First hole band in a continuum model of alternately twisted trilayer MoS₂ at 3°, with a 20 meV bias

Take a moiré period of 6.0 nm and a mass of 0.55 mₑ, rounded so that a wave p = (h, j), in reciprocal vectors 60° apart, costs 101|p|² = 101(h² + hj + j²) meV. Summing over g = (1, 0), (−1, 1), (0, −1), and with illustrative couplings, one valley's holes see −42 Σ cos(g·r + 75°) + 10 in layer 1, −84 Σ cos(g·r − 75°) in layer 2 and −42 Σ cos(g·r + 75°) − 10 in layer 3. Tunnelling out of layer 2 multiplies by −6 Σ exp(iq·r), over q = (−1/3, −1/3), (2/3, −1/3), (−1/3, 2/3). Bloch vector k has p = k + G + K in layers 1 and 3 and k + G − K in layer 2, with K = (1/3, 1/3). G is any reciprocal vector. With bands E₁(k) ≤ E₂(k) ≤ …, bound the first one's width W and the gap Δ = min E₂ − max E₁, and test whether the band is topological.

Bounds not marked as approximate are rounded outwards (lower ones down, upper ones up), scaled squared distances up and margins down. Percentages and bounds on W and Δ come from the printed numbers.

The potential is at least −178.2 and the tunnelling at most 25.5 in norm, so H ≥ 101|p|² − 203.7. Using that on the waves beyond a cutoff, in the Schur complement, gives a lower matrix to set against Ritz's. At Γ and ±K, combine each wave with its turns by 120°, which takes (1, 0) to (−1, 1), and by 240°, weighted by 1, ωᵐ and ω²ᵐ, with ω = exp(2πi/3). H conserves this rotation index m, and the waves with |p|² ≤ 1/3 give these small matrices:

k | m | layer: diagonal entry | size of coupling | lowest level ≤ | with more waves
Γ | 0 | 1: 101/3 + 10 − 42 cos 75° ≈ 32.80; 2: 101/3 − 84 cos 75° ≈ 11.93; 3: 101/3 − 10 − 42 cos 75° ≈ 12.80 | 12, 12 | −1.96 | [−13.91, −13.90]
Γ | 1 | 1: 101/3 + 10 − 42 cos 195° ≈ 84.236; 2: 101/3 − 84 cos 195° ≈ 114.804; 3: 101/3 − 10 − 42 cos 195° ≈ 64.236 | 6, 6 | 63.51 | [27.21, 27.22]
Γ | 2 | 1: 101/3 + 10 − 42 cos 315° ≈ 13.97; 2: 101/3 − 84 cos 315° ≈ −25.73; 3: 101/3 − 10 − 42 cos 315° ≈ −6.03 | 6, 6 | −28.20 | [−59.36, −59.35]
K | 0 | 1: 101/3 + 10 − 42 cos 75° ≈ 32.80; 2: 0; 3: 101/3 − 10 − 42 cos 75° ≈ 12.80 | 6√3, 6√3 | −7.87 | [−64.90, −64.89]
K | 1 | 1: 101/3 + 10 − 42 cos 315° ≈ 13.97; 3: 101/3 − 10 − 42 cos 315° ≈ −6.03 | 0 | −6.03 | [−16.59, −16.58]
K | 2 | 1: 101/3 + 10 − 42 cos 195° ≈ 84.24; 3: 101/3 − 10 − 42 cos 195° ≈ 64.24 | 0 | 64.24 | [33.83, 33.84]
−K | 0 | 1: 10; 2: 101/3 − 84 cos 75° ≈ 11.93; 3: −10 | 6√3, 6√3 | −14.82 | [−32.91, −32.90]
−K | 1 | 2: 101/3 − 84 cos 315° ≈ −25.73 | – | −25.73 | [−59.25, −59.24]
−K | 2 | 2: 101/3 − 84 cos 195° ≈ 114.804 | – | 114.81 | [31.80, 31.81]

In the whole zone |k| ≤ 1/√3, and one lower matrix serves for all levels below −15 if the omitted waves lie higher:

waves | omitted waves at least | upper − lower for E₁ and E₂ at the corners
36 | 101(√(13/3) − 1/√3)² − 203.7 ≈ 25 | up to about 54
63 | 101(√(19/3) − 1/√3)² − 203.7 ≈ 176 | up to about 1.3
108 | 101(√(31/3) − 1/√3)² − 203.7 ≈ 499 | up to about 0.029
162 | 101(√(49/3) − 1/√3)² − 203.7 ≈ 1008 | up to about 0.00018

The rotations and a mirror with complex conjugation leave 1/6 of the zone, a triangle with corners Γ = (0, 0), K′ = (2/3, −1/3) and K = (1/3, 1/3) (K′ is equivalent to −K). Cut it into cells, and let μ ≤ E₁ be the lower matrix's least eigenvalue. For any point c, μ − 101|k − c|² is concave in k, so its least value at the corners bounds the whole cell. With rounded entries, four triangles give E₁ ≥ −69.15:

corners | μ there | c | 101 × squared distance to c | least difference
Γ, (1/3, −1/6), (1/6, 1/6) | −59.36, −60.06, −62.10 | (0.18, 0.04) | 4.17, 3.49, 1.47 | −63.57
(1/6, 1/6), (1/3, −1/6), K | −62.10, −60.06, −64.90 | (0.33, 0.13) | 2.23, 8.80, 4.25 | −69.15
(1/3, −1/6), (1/2, 0), K | −60.06, −62.09, −64.90 | (0.33, 0.13) | 8.80, 2.40, 4.25 | −69.15
(1/3, −1/6), K′, (1/2, 0) | −60.06, −59.25, −62.09 | (0.48, −0.11) | 3.34, 4.35, 1.49 | −63.60

From above, freeze each cell's lowest state at its centre. Its energy is convex in k, so the corners prove E₁ ≤ −52.50:

corners | frozen state's energy there
Γ, (1/3, −1/6), (1/6, 1/6) | −55.98, −57.25, −58.59
(1/6, 1/6), (1/3, −1/6), K | −61.41, −52.52, −59.93
(1/3, −1/6), (1/2, 0), K | −52.50, −61.40, −59.94
(1/3, −1/6), K′, (1/2, 0) | −57.23, −55.85, −58.58

E₂ is bounded from below like E₁, after adding to the lower matrix a large multiple of the projector on the centre's lowest state, which has rank one. Conversely, E₁ ≤ −64.8969 at K, E₁ ≥ −59.2435 at K′ and E₂ ≤ −32.9049 at K′, so Δ ≤ 26.3386 and W ≥ 5.6534. The slack is the distance to that, as a share of it. Now bisect the worst cell repeatedly, each half keeping its parent's bound if that is better. Here the corner values and distances aren't rounded.

triangles, at most | min E₁ ≥ | max E₁ ≤ | min E₂ ≥ | W ≤ | slack | time
4 | −69.03 | −52.50 | −33.18 | 16.53 | 192% | 0.6 s
16 | −64.94 | −58.24 | −32.91 | 6.70 | 19% | 2.8 s
64 | −64.8970 | −59.2348 | −32.9051 | 5.6622 | 0.16% | 7.2 s

So 5.6534 ≤ W ≤ 5.6622 and 26.3297 ≤ Δ ≤ 26.3386 meV. The band is isolated, with Δ/W ≥ 4.6, and has m = 2, 0 and 1 at Γ, K and −K. Up to sign, their sum is the Chern number modulo 3, so that is a multiple of 3, perhaps zero.

As the bias (half of which is added to layer 1, and half taken from the last layer) varies from its 20 meV, these are the lowest state's m and the least margin by which it lies below the next:

bias | Γ | K | −K
0 | 2, by 46 | 0, by 57 | 1, by 32
5 | 2, by 46 | 0, by 55 | 1, by 31
15 | 2, by 45 | 0, by 50 | 1, by 28
40 | 2, by 33 | 0, by 38 | 1, by 17
80 | 2, by 13 | 0, by 18 | 0, by 1.8

So bands 1 and 2 touch at −K between 40 and 80.